The order of the low levels of Li₂He⁶⁺ (line with spacings R and 2R, R = 1 bohr)

Two electrons move in the continuum around fixed nuclei: Li(1), Li(2) and He lie on a line in that order, with spacings R and 2R, where R = 1. In atomic units Ĥ = h₁ + h₂ + 1/r₁₂, with h = −∇²/2 − 3/r_Li(1) − 3/r_Li(2) − 2/r_He. Energies omit the nuclear repulsion, 9/1 + 6/2 + 6/3 = 14. The point group is C∞v, of whose rotations about the z axis only multiples of 45° are used to sort the states. Levels are numbered 1¹Σ⁺, 2¹Σ⁺, … in each sector. How much of their order can be proved?

Bounds are rounded outwards (lower ones down, upper ones up). Gaps come from the printed numbers.

The states of h below −1.45 are counted by the eigenvalues above 1 of its Birman–Schwinger kernel. Expanding that in 1950 Sturmians, with a bound on the rest, shows that eigenvalue number 32 is at most 0.983, so there are only 31: 11×σ + 6×π + 3×δ + φ. Gaussian orbitals |i⟩ approximate those, and 4×σ + 2×π more allow for correlation. Bounds on their residuals prove h ≥ Σ eᵢ|i⟩⟨i| − 1.45(1 − P), where P projects on all 39. These are the main ones used below, with their radius about the centre of charge, their mean inverse distance from each kind of centre (which shows where they sit) and their e:

orbital | √⟨r²⟩ | ⟨1/r_Li(1)⟩ | ⟨1/r_Li(2)⟩ | ⟨1/r_He⟩ | e
1σ | 0.844 | 1.90 | 2.26 | 0.42 | −9.037
2σ | 1.03 | 2.29 | 1.96 | 0.42 | −7.162
3σ | 1.80 | 0.41 | 0.65 | 1.81 | −4.625
1π | 1.28 | 0.94 | 1.03 | 0.41 | −4.273
4σ | 1.7 | 0.71 | 0.85 | 0.67 | −3.569
5σ | 1.6 | 0.90 | 0.90 | 0.66 | −3.085
2π | 1.8 | 0.66 | 0.67 | 0.54 | −2.986

Without repulsion a configuration has its bare energy, the sum of its e. A state with an electron outside P is only known to lie above −9.037 − 1.45 = −10.487, a ceiling on every bound from these orbitals. Bazley's projection restores part of the repulsion: by Cauchy–Schwarz, 1/r₁₂ is at least the operator that is (Q r₁₂ Q)⁻¹ on a set Q of configurations and 0 elsewhere, so that replacement lowers every level. Here Q holds all 1521 products, and the true Ĥ in the same space gives upper bounds (22 s). Each gap is relative to the level's distance below the one-electron ion at −9.031.

level | leading configuration (uncertified) | its bare energy | lower | upper | gap
1¹Σ⁺ | (1σ)² 97% | −9.037 − 9.037 = −18.074 | −16.667 | −16.576 | 1.2%
1³Σ⁺ | 1σ 2σ over 99% | −9.037 − 7.162 = −16.199 | −15.265 | −15.235 | 0.48%
2¹Σ⁺ | 1σ 2σ 96% | −9.037 − 7.162 = −16.199 | −14.521 | −14.341 | 3.4%
2³Σ⁺ | 1σ 3σ 98% | −9.037 − 4.625 = −13.662 | −13.184 | −13.171 | 0.31%
3¹Σ⁺ | 1σ 3σ 96% | −9.037 − 4.625 = −13.662 | −13.166 | −13.143 | 0.56%
4¹Σ⁺ | (2σ)² 93% | −7.162 − 7.162 = −14.324 | −13.017 | −12.878 | 3.6%
1³Π | 1σ 1π 98% | −9.037 − 4.273 = −13.310 | −12.477 | −12.451 | 0.76%
1¹Π | 1σ 1π 96% | −9.037 − 4.273 = −13.310 | −12.363 | −12.304 | 1.8%
3³Σ⁺ | 1σ 4σ 98% | −9.037 − 3.569 = −12.606 | −11.967 | −11.947 | 0.69%
5¹Σ⁺ | 1σ 4σ 94% | −9.037 − 3.569 = −12.606 | −11.892 | −11.843 | 1.7%
2³Π | 1σ 2π 94% | −9.037 − 2.986 = −12.023 | −11.449 | −11.424 | 1.0%
2¹Π | 1σ 2π 92% | −9.037 − 2.986 = −12.023 | −11.441 | −11.411 | 1.3%
4³Σ⁺ | 1σ 5σ 75% | −9.037 − 3.085 = −12.122 | −11.434 | −11.399 | 1.5%

The same calculation puts every other level at −11.381 or above, so exactly 5·1 + 2·2 + 4·3 + 2·6 = 33 states lie lower, counting each level's spin and spatial degeneracy. The proved order is 1¹Σ⁺ < 1³Σ⁺ < 2¹Σ⁺ < 2³Σ⁺ < 3¹Σ⁺ < 4¹Σ⁺ < 1³Π < 1¹Π < 3³Σ⁺ < 5¹Σ⁺ < {2³Π, 2¹Π, 4³Σ⁺}, with overlapping enclosures in braces. Repulsion puts 3¹Σ⁺ below 4¹Σ⁺, although 1σ 3σ starts 0.662 above (2σ)².

Separate Temple–Lehmann bounds with correlated Gaussians narrow 1¹Σ⁺ to [−16.5818912, −16.5818490], 1³Σ⁺ to [−15.2365658, −15.2365198], 2¹Σ⁺ to [−14.3571, −14.3557], 3¹Σ⁺ to [−13.1503, −13.1455], 4¹Σ⁺ to [−12.8937, −12.8898] and 1³Π to [−12.454567, −12.453662].

Where one configuration makes up at least half of both a triplet and a singlet of the same symmetry, the best of these enclosures test Hund's rule. The means are those of the pure configuration in each spin:

configuration | levels | ⟨r₁₂⟩ | ⟨1/r₁₂⟩ | singlet − triplet | lower level
1σ 2σ | 1³Σ⁺, 2¹Σ⁺ | 1.17, 0.690 | 0.965, 1.98 | [0.8794198, 0.8808658] | triplet
1σ 3σ | 2³Σ⁺, 3¹Σ⁺ | 2.26, 2.25 | 0.501, 0.537 | [0.0207, 0.0385] | triplet
1σ 1π | 1³Π, 1¹Π | 1.32, 1.19 | 0.886, 1.09 | [0.090662, 0.150567] | triplet
1σ 4σ | 3³Σ⁺, 5¹Σ⁺ | 1.77, 1.74 | 0.670, 0.797 | [0.055, 0.124] | triplet
1σ 2π | 2³Π, 2¹Π | 1.88, 1.87 | 0.637, 0.673 | [−0.017, 0.038] | undecided